Hydrogen in a hard sphere with an electric field and a magnetic field

In atomic units and without spin, H = ½(p + A)² − 1/r + 0.2z, with A = 0.45(−y, x, 0), in the continuum ball r < 3, with ψ = 0 at its wall. Enclose E, the lowest level with L_z = −1. Levels are counted within that sector.

Bounds are rounded outwards (lower ones and floors down, upper ones up). Gaps come from the printed numbers.

Split off U = 0.2z + 0.10125(x² + y²), which is at least −0.6 in the ball. The rest, including 0.45L_z, separates, and local energies bound its first levels:
level | orbital | at least | with U = −0.6
1 | 2p | 0.031 | −0.569
2 | 3d | 0.842 | 0.242
3 | 4f | 1.753 | 1.153

Try f = r(3 − r)Y(1, −1), where Y(ℓ, m) are normalized spherical harmonics with Condon–Shortley signs.
  zY(1, −1) = r[(√5/5)Y(2, −1)], and ⟨r⟩ = 15/8.
  (x² + y²)Y(1, −1) = r²[(4/5)Y(1, −1) − (2√14/35)Y(3, −1)], and ⟨r²⟩ = 15/4.
With ⟨½p²⟩ = 7/6 and ⟨1/r⟩ = 7/12, E ≤ 7/6 − 7/12 − 0.45 + 0.30375 ≤ 0.438, and the variance is 0.6911. Temple's bound E ≥ ⟨H⟩ − variance/(ρ − ⟨H⟩) needs a floor ρ under level 2 but above ⟨H⟩, and 0.242 is too low.

To raise it, replace U by sU − 0.6(1 − s), so that every level rises with s. A floor ρ for one level then stays valid at larger s. There, each negative root of (H − ρ)v = μ(H − ρ)²v in a basis gives a floor ρ + 1/μ for one of the levels below (Lehmann). With 105 polynomials, and each s chosen beforehand from their Ritz values:
s | floor used | new floors, from level 1 | seconds, given the matrices
1 | 1.153 for level 3 | 0.235, 1.041 | 0.005
With ρ = 1.041 as the floor for level 2, the single function f gives E ≥ 0.4371 − 0.6911/0.6039 ≥ −0.8. Three orthogonal functions, each normalized, do better:
function | row of H | row of H² | coefficient
r(3 − r)Y(1, −1) | 0.4371, 0.6361, 0.1732 | 0.88214, 3.37661, 0.34009 | 50
r(3 − r)(r − 15/8)Y(1, −1) | 0.6361, 2.7216, 0.0805 | 3.37661, 15.16547, 0.58006 | −11
r²(3 − r)Y(2, −1) | 0.1732, 0.0805, 1.3151 | 0.34009, 0.58006, 3.75737 | −1
That mixture has ⟨H⟩ ≈ 708.1197/2622 ≈ 0.2701, ⟨H²⟩ ≈ 308.61056/2622 ≈ 0.11770 and variance 0.0447, so 0.212 ≤ E ≤ 0.271.

Lehmann's lower bound is Temple's for the best mixture. Here it and Ritz's upper bound use polynomials in r, x, y and z that vanish at the wall, and Δ ≈ 0.806 is the distance to level 2.
degree | functions | Lehmann from 0.242 | Lehmann from 1.041 | Ritz | gap/Δ | seconds, given the matrices
2 | 1 | no bound | −0.8 | 0.5 | 1.6 | 0.004
3 | 3 | no bound | 0.212 | 0.252 | 0.050 | 0.005
4 | 6 | −3.6 | 0.227 | 0.238 | 0.014 | 0.005
5 | 10 | 0.02 | 0.23447 | 0.23525 | 9.7e-4 | 0.004
6 | 15 | 0.215 | 0.235057 | 0.235103 | 5.7e-5 | 0.004
8 | 28 | 0.235017 | 0.23509079 | 0.23509139 | 7.4e-7 | 0.005

The best function has ⟨z⟩ ≈ −0.313 (f has 0) and ⟨x² + y²⟩ ≈ 2.20 (f has 3.00), and its largest weights are 0.95796 on Y(1, −1), 0.03809 on Y(2, −1), 0.00381 on Y(3, −1), 1.3e-4 on Y(4, −1) and 5.5e-6 on Y(5, −1) (uncertified).

Scaling the applied fields:
factor | steps in s | level 2's floor before | after | lower | upper
0.1 | 0 | 1.187 | 1.187 | 0.43841 | 0.43842
0.3 | 1 | 0.977 | 1.176 | 0.36564 | 0.36565
0.7 | 1 | 0.557 | 1.076 | 0.26926 | 0.26927
1 | 1 | 0.242 | 1.041 | 0.23509 | 0.23510
1.3 | 2 | −0.073 | 1.034 | 0.22712 | 0.22713